Stretching zero-point energy of bromochlorofluoromethane

Consider the 4 bonds of bromochlorofluoromethane (SMILES FC(Cl)Br), leaving out all other motion: 1 is C–Br (1.961 Å, a = 1.61 Å⁻¹); 2 is C–F (1.338 Å, a = 2.15 Å⁻¹); 3 is C–Cl (1.777 Å, a = 1.74 Å⁻¹); 4 is C–H (1.097 Å, a = 1.97 Å⁻¹). With Δrᵢ a bond's extension and aᵢ its Morse parameter, let xᵢ = aᵢΔrᵢ ∈ ℝ, pᵢ = −i∂/∂xᵢ and yᵢ = 1 − exp(−xᵢ). Wilson's kinetic matrix and B3LYP/def2-SVP force constants, rounded and without couplings under 0.4%, give symmetric matrices g and f. In cm⁻¹, H = p·gp + y·fy, with

p·gp = 4.2p₁² + 10.6p₂² + 5.71p₃² + 70.4p₄² − 3.2p₁p₂ − 2.9p₁p₃ − 2.6p₁p₄ − 3.6p₂p₃ − 4.1p₂p₄ − 3p₃p₄,
y·fy = 23700y₁² + 34500y₂² + 26500y₃² + 35300y₄² + 8100y₁y₂ + 7300y₁y₃ + 700y₁y₄ + 8500y₂y₃ + 2200y₂y₄ + 910y₃y₄.

Bound its lowest eigenvalue E. All claims are about this model, not about experiment.

Bounds, including any figure marked "at least", are rounded outwards (lower ones down, upper ones up); within lower bounds, ε and d·η/2 are rounded up, and the bonds' energies down. The percentages below come from the printed numbers.

Uncoupled, each bond would be a Morse oscillator with energy √(gᵢᵢfᵢᵢ) − gᵢᵢ/4, in all 314.450 + 602.081 + 387.565 + 1558.826 = 2862.922. Since |2gᵢⱼpᵢpⱼ| ≤ ε(gᵢᵢpᵢ² + gⱼⱼpⱼ²) for ε = |gᵢⱼ|/√(gᵢᵢgⱼⱼ), and likewise for f, paying for the cross terms leaves the shares (0.387, 0.452, 0.396, 0.773) of the gᵢᵢ and (0.699, 0.685, 0.698, 0.94) of the fᵢᵢ. So E ≥ 163.68 + 335.29 + 203.94 + 1330.17 = 2033.08, and with one quantum in bond 1 the next level is at least 2358.02.

Completing a square with any vector field F(x) gives p·gp ≥ div F − F·g⁻¹F. Take F = N(y − η) for a matrix N with diagonal d, so that div F = Σdᵢ(1 − yᵢ), and put η = f⁻¹d/2. What remains is a quadratic form, and

E ≥ tr N − d·η/2 whenever f − Nᵀg⁻¹N ⪰ 0.

For N = diag(204, 472.3, 266.7, 1468.3) that matrix has the pivots 11200, 8640, 9720, 3.46, and E ≥ 2411.3 − 17.11. The choice N = √(gf) makes the matrix vanish. Its trace is half the sum of the harmonic frequencies 546.2, 767.3, 1185.9, 3151.3, which before their rounding is at least 2825.33. It has d = (292.01, 590.38, 367.82, 1575.13) and η = (0.00392, 0.00679, 0.00493, 0.0220), whose unrounded values give d·η/2 ≤ 20.81.

From above, take the product of exp(−bᵢ(1 − mᵢ)xᵢ + bᵢyᵢ), with b = (75.12, 57.05, 68.12, 22.39) and means ⟨y⟩ = m = (0.00434, 0.00691, 0.00526, 0.022). Its energy is 1421.59 (kinetic) + 1421.78 (variances) + 21.14 (m·fm). Ritz's method multiplies it by polynomials in y. Each distance below is to the best opposite bound, 2804.52 or 2804.72, relative to the anharmonic correction 20.81.

method | bound | distance | time
N diagonal | ≥ 2394.19 | 1970% | 20 ms
N full (16 entries) | ≥ 2804.52 | 0.96% | 4 ms
degree 0 (1 function) | ≤ 2864.6 | 289% | 20 ms
degree 2 (15 functions) | ≤ 2809.6 | 24% | 30 ms
degree 4 (70 functions) | ≤ 2805.17 | 3.1% | 30 ms
degree 6 (210 functions) | ≤ 2804.76 | 1.2% | 50 ms
degree 8 (495 functions) | ≤ 2804.72 | 0.96% | 40 ms

Temple's inequality cannot start, since 2358.02 is 447 below the trial energy. So 2804.52 ≤ E ≤ 2804.72 for bromochlorofluoromethane, and the uncoupled value is too high by at least 58.

Forcing some entries of N to zero, and maximizing its trace again, shows what the 5 kinds of pair with the largest |NᵢⱼNⱼᵢ| are worth; the loss is the fall in the lower bound. Couplings are relative to the geometric mean of the diagonal, and the correlation of the y's is the Ritz state's.

pairs | bonds | in g | in f | correlation | loss
(1,3) | C–Br, C–Cl | −0.296 | 0.146 | −0.225 | 74
(2,3) | C–F, C–Cl | −0.231 | 0.141 | −0.175 | 57
(3,4) | C–Cl, C–H | −0.075 | 0.015 | −0.034 | 35
(1,4) | C–Br, C–H | −0.076 | 0.012 | −0.031 | 33
(1,2) | C–Br, C–F | −0.240 | 0.142 | −0.177 | 60

For other masses, recalculate the full N, and the Ritz value at degree 8 with b and m adapted to the new g. A deuteron on bond 4 makes g₄₄ = 37.97 and 2389.80 ≤ E ≤ 2390.01.

Gaps and ratios use the printed bounds unless stated. Intermediate decimals and uncertified values are each rounded from full precision. The final lower bound is that of the full N, kept to eight decimals.